Contact wells on a line

(a) A particle on the line has H = −d²/dx² − Σgᵢδ(x − xᵢ) (ħ²/2m = 1), with g = (3/2, −1/2) at the points 0, 1. Enclose the lowest energy E₀.
(b) As in (a), with g = (2, −1/2).
(c) As in (a), with g = (3, −1/2).

Bounds are rounded outwards (lower ones down, upper ones up). Gaps and percentages come from the rounded numbers as printed.

(a) At fixed values v on the wells, the least ∫(ψ′² + κ²ψ²) is κv·Mv. A stretch of length L adds coth κL to M's diagonal at both ends and −1/sinh κL between them, and a half-line adds 1. So E₀ ≥ −κ² exactly when κM − diag g ≥ 0, and as no off-diagonal entry is positive it is enough that κ(Mv)ᵢ ≥ gᵢvᵢ for one positive v. Rational e^κ makes M rational.

κ = ln 3 gives (coth, 1/sinh) = (5/4, 3/4) for L = 1. With v = (1, 1),
  (3/2) ln 3 ≥ 3/2, as (Mv)₁ = 9/4 − 3/4 = 3/2
  (3/2) ln 3 ≥ −1/2, as (Mv)₂ = −3/4 + 9/4 = 3/2
so E₀ ≥ −ln²3 > −1.207.

κ = ln(11/5) gives (coth, 1/sinh) = (73/48, 55/48) for L = 1. With v = (2, 1),
  (187/48) ln(11/5) ≥ 3, as (Mv)₁ = 121/24 − 55/48 = 187/48
  (11/48) ln(11/5) ≥ −1/2, as (Mv)₂ = −55/24 + 121/48 = 11/48
so E₀ ≥ −ln²(11/5) > −0.622.

κ = ln 2 gives (coth, 1/sinh) = (5/3, 4/3) for L = 1. Then v = (3, 1) has Mv = (20/3, −4/3), and κv·Mv = (20 − 4/3) ln 2 < 27/2 − 1/2 = Σgv². So E₀ ≤ −ln²2 < −0.480.

So −0.622 ≤ E₀ ≤ −0.480, a gap of 29% of |E₀|. Numerically (uncertified) E₀ ≈ −0.4922. On the same scale the lower bounds −1.207 and −0.622 miss it by 145% and 26%, and the upper by 2.5%.

(b) κ = ln 4 gives (coth, 1/sinh) = (17/15, 8/15) for L = 1. With v = (1, 1),
  (8/5) ln 4 ≥ 2, as (Mv)₁ = 32/15 − 8/15 = 8/5
  (8/5) ln 4 ≥ −1/2, as (Mv)₂ = −8/15 + 32/15 = 8/5
so E₀ ≥ −ln²4 > −1.922.

κ = ln(8/3) gives (coth, 1/sinh) = (73/55, 48/55) for L = 1. With v = (13, 4),
  (1472/55) ln(8/3) ≥ 26, as (Mv)₁ = 1664/55 − 192/55 = 1472/55
  −(112/55) ln(8/3) ≥ −2, as (Mv)₂ = −624/55 + 512/55 = −112/55
so E₀ ≥ −ln²(8/3) > −0.963.

κ = ln(5/2) gives (coth, 1/sinh) = (29/21, 20/21) for L = 1. Then v = (2, 1) has Mv = (80/21, 10/21), and κv·Mv = (160/21 + 10/21) ln(5/2) < 8 − 1/2 = Σgv². So E₀ ≤ −ln²(5/2) < −0.839.

So −0.963 ≤ E₀ ≤ −0.839, a gap of 13% of |E₀|. Numerically (uncertified) E₀ ≈ −0.9421. On the same scale the lower bounds −1.922 and −0.963 miss it by 104% and 2.2%, and the upper by 11%.

(c) κ = ln 6 gives (coth, 1/sinh) = (37/35, 12/35) for L = 1. With v = (1, 1),
  (12/7) ln 6 ≥ 3, as (Mv)₁ = 72/35 − 12/35 = 12/7
  (12/7) ln 6 ≥ −1/2, as (Mv)₂ = −12/35 + 72/35 = 12/7
so E₀ ≥ −ln²6 > −3.211.

κ = ln(9/2) gives (coth, 1/sinh) = (85/77, 36/77) for L = 1. With v = (5, 1),
  (774/77) ln(9/2) ≥ 15, as (Mv)₁ = 810/77 − 36/77 = 774/77
  −(18/77) ln(9/2) ≥ −1/2, as (Mv)₂ = −180/77 + 162/77 = −18/77
so E₀ ≥ −ln²(9/2) > −2.263.

κ = ln 4 gives (coth, 1/sinh) = (17/15, 8/15) for L = 1. Then v = (1, 0) has Mv = (32/15, −8/15), and κv·Mv = (32/15) ln 4 < 3 = Σgv². So E₀ ≤ −ln²4 < −1.921.

So −2.263 ≤ E₀ ≤ −1.921, a gap of 15% of |E₀|. Numerically (uncertified) E₀ ≈ −2.2172. On the same scale the lower bounds −3.211 and −2.263 miss it by 45% and 2.1%, and the upper by 13%.